Temple–Kato bounds from the top down for a well between two plateaus

(a) A particle on the line has H = −d²/dx² + V with V = 60 tanh⁴x + tanh²x − (1/4) tanh x (ħ²/2m = 1). E₀ < E₁ < … are its levels. Starting from a crude lower bound on E₂, enclose E₁ and then E₀.
(b) As in (a), with V = 60 tanh⁴x + tanh²x − 9 tanh x.

Bounds are rounded outwards (lower ones down, upper ones up), and energy variances are rounded up. Gaps and percentages come from the rounded numbers as printed.

(a) Put t = tanh x ∈ (−1, 1), so that t′ = 1 − t² and V = 60t⁴ + t² − t/4, which tends to 245/4 on the left and 243/4 on the right.

Let E₂ mean the edge of the continuum if there is no third level. The Rosen–Morse potential V₀ = 42t² has levels eₙ = 42 − (6 − n)² while 6 − n > 0, and a continuum from 42. Since
  V − V₀ + 15/2 = 60t⁴ − 41t² − t/4 + 15/2 = 60(t² − 7/20)² + (t − 1/8)² + 43/320 ≥ 0
min–max gives E₂ ≥ 26 − 15/2 = 37/2.

Write η for a state's mean energy and σ² for its variance. For χ = tφ with φ = (sech x)^(9/2), (H − 12)χ = (60t⁵ − 139t³/4 − t²/4 + 7t/2)φ. Averaging over the normalized φ², (n + 9)⟨tⁿ⁺¹⟩ = n⟨tⁿ⁻¹⟩, so ⟨t²⟩ = 1/10, ⟨t³⟩ = 0, ⟨t⁴⟩ = 1/40, ⟨t⁵⟩ = 0, ⟨t⁶⟩ = 1/112, ⟨t⁷⟩ = 0, ⟨t⁸⟩ = 1/256 and ⟨t¹⁰⟩ = 1/512. Then
  ‖χ‖² = ⟨t²⟩ = 1/10
  (χ, (H − 12)χ) = ⟨60t⁶ − 139t⁴/4 − t³/4 + 7t²/2⟩ = 15/28 − 139/160 + 7/20 = 19/1120
  ‖(H − 12)χ‖² = ⟨3600t¹⁰ − 4170t⁸ − 30t⁷ + 26041t⁶/16 + 139t⁵/8 − 3891t⁴/16 − 7t³/4 + 49t²/4⟩ = 225/32 − 2085/128 + 26041/1792 − 3891/640 + 49/40 = 3757/8960
so η₁ = 12 + (19/1120)/(1/10) = 1363/112 and σ₁² = (3757/8960)/(1/10) − (19/112)² < 4.17. As (H − E₁)(H − 37/2) ≥ 0, E₁ ≥ 1363/112 − 4.17/(37/2 − 1363/112) > 11.510.

Now E₁ ≥ 23/2 serves in Temple's inequality for the lowest level. For ψ = φ = sech⁵x, (H − 5)ψ = (60t⁴ − 29t² − t/4)φ. Averaging over the normalized φ², (n + 10)⟨tⁿ⁺¹⟩ = n⟨tⁿ⁻¹⟩, so ⟨t⟩ = 0, ⟨t²⟩ = 1/11, ⟨t³⟩ = 0, ⟨t⁴⟩ = 3/143, ⟨t⁵⟩ = 0, ⟨t⁶⟩ = 1/143 and ⟨t⁸⟩ = 7/2431. Then
  (ψ, (H − 5)ψ) = ⟨60t⁴ − 29t² − t/4⟩ = 180/143 − 29/11 = −197/143
  ‖(H − 5)ψ‖² = ⟨3600t⁸ − 3480t⁶ − 30t⁵ + 841t⁴ + 29t³/2 + t²/16⟩ = 25200/2431 − 3480/143 + 2523/143 + 1/176 = 11009/2992
so η = 5 − 197/143 = 518/143 and σ² = 11009/2992 − (197/143)² < 1.79. Thus E₀ ≥ 518/143 − 1.79/(23/2 − 518/143) > 3.395.

Since E₀ ≤ 518/143, also (H − 518/143)(H − E₁) ≥ 0, and χ gives Kato's E₁ ≤ 1363/112 + 4.17/(1363/112 − 518/143) < 12.658.

So 3.395 ≤ E₀ ≤ 3.623, a gap of 6.4% of the zero-point energy (3.58). Numerically (uncertified) E₀ ≈ 3.5693. On the same scale the lower bound misses it by 4.9%, and the upper by 1.5%. The interval 11.510 ≤ E₁ ≤ 12.658, around the numerical 12.0463, is 14% of the numerical spacing.

(b) Put t = tanh x ∈ (−1, 1), so that t′ = 1 − t² and V = 60t⁴ + t² − 9t, which tends to 70 on the left and 52 on the right.

The Rosen–Morse potential V₀ = 42t² − 9t has levels eₙ = 42 − (6 − n)² − (81/4)/(6 − n)² while 6 − n > 3√2/2, and a continuum from 33. Since
  V − V₀ + 57/8 = 60t⁴ − 41t² + 57/8 = 60(t² − 41/120)² + 29/240 ≥ 0
min–max gives E₂ ≥ 1583/64 − 57/8 = 1127/64 > 35/2.

For χ = (t − 1/8)φ with φ = e^(x/2) sech⁵x, (H − 12)χ = (60t⁵ − 15t⁴/2 − 41t³ + 5t²/8 + 21t/4 − 3/32)φ. Averaging over the normalized φ², (n + 10)⟨tⁿ⁺¹⟩ = n⟨tⁿ⁻¹⟩ + ⟨tⁿ⟩, so ⟨t⟩ = 1/10, ⟨t²⟩ = 1/10, ⟨t³⟩ = 1/40, ⟨t⁴⟩ = 1/40, ⟨t⁵⟩ = 1/112, ⟨t⁶⟩ = 1/112, ⟨t⁷⟩ = 1/256, ⟨t⁸⟩ = 1/256, ⟨t⁹⟩ = 1/512 and ⟨t¹⁰⟩ = 1/512. Then
  ‖χ‖² = ⟨t² − t/4 + 1/64⟩ = 1/10 − 1/40 + 1/64 = 29/320
  (χ, (H − 12)χ) = ⟨60t⁶ − 15t⁵ − 641t⁴/16 + 23t³/4 + 331t²/64 − 3t/4 + 3/256⟩ = 15/28 − 15/112 − 641/640 + 23/160 + 331/640 − 3/40 + 3/256 = −19/8960
  ‖(H − 12)χ‖² = ⟨3600t¹⁰ − 900t⁹ − 19455t⁸/4 + 690t⁷ + 18413t⁶/8 − 565t⁵/4 − 27437t⁴/64 + 57t³/4 + 3513t²/128 − 63t/64 + 9/1024⟩ = 225/32 − 225/128 − 19455/1024 + 345/128 + 18413/896 − 565/448 − 27437/2560 + 57/160 + 3513/1280 − 63/640 + 9/1024 = 707/1280
so η₁ = 12 + (−19/8960)/(29/320) = 9725/812 and σ₁² = (707/1280)/(29/320) − (19/812)² < 6.1. As (H − E₁)(H − 35/2) ≥ 0, E₁ ≥ 9725/812 − 6.1/(35/2 − 9725/812) > 10.87.

Now E₁ ≥ 32/3 serves in Temple's inequality for the lowest level. For ψ = φ = e^x·sech⁵x, (H − 4)ψ = (60t⁴ − 29t² + t)φ. Averaging over the normalized φ², (n + 10)⟨tⁿ⁺¹⟩ = n⟨tⁿ⁻¹⟩ + 2⟨tⁿ⟩, so ⟨t⟩ = 1/5, ⟨t²⟩ = 7/55, ⟨t³⟩ = 3/55, ⟨t⁴⟩ = 27/715, ⟨t⁵⟩ = 3/143, ⟨t⁶⟩ = 1/65 and ⟨t⁸⟩ = 7/935. Then
  (ψ, (H − 4)ψ) = ⟨60t⁴ − 29t² + t⟩ = 324/143 − 203/55 + 1/5 = −876/715
  ‖(H − 4)ψ‖² = ⟨3600t⁸ − 3480t⁶ + 120t⁵ + 841t⁴ − 58t³ + t²⟩ = 5040/187 − 696/13 + 360/143 + 22707/715 − 174/55 + 7/55 = 56552/12155
so η = 4 − 876/715 = 1984/715 and σ² = 56552/12155 − (876/715)² < 3.16. Thus E₀ ≥ 1984/715 − 3.16/(32/3 − 1984/715) > 2.37.

Since E₀ ≤ 1984/715, also (H − 1984/715)(H − E₁) ≥ 0, and χ gives Kato's E₁ ≤ 9725/812 + 6.1/(9725/812 − 1984/715) < 12.64.

So 2.37 ≤ E₀ ≤ 2.78, a gap of 8.5% of the zero-point energy (4.82). Numerically (uncertified) E₀ ≈ 2.672. On the same scale the lower bound misses it by 6.3%, and the upper by 2.2%. The interval 10.87 ≤ E₁ ≤ 12.64, around the numerical 11.738, is 20% of the numerical spacing.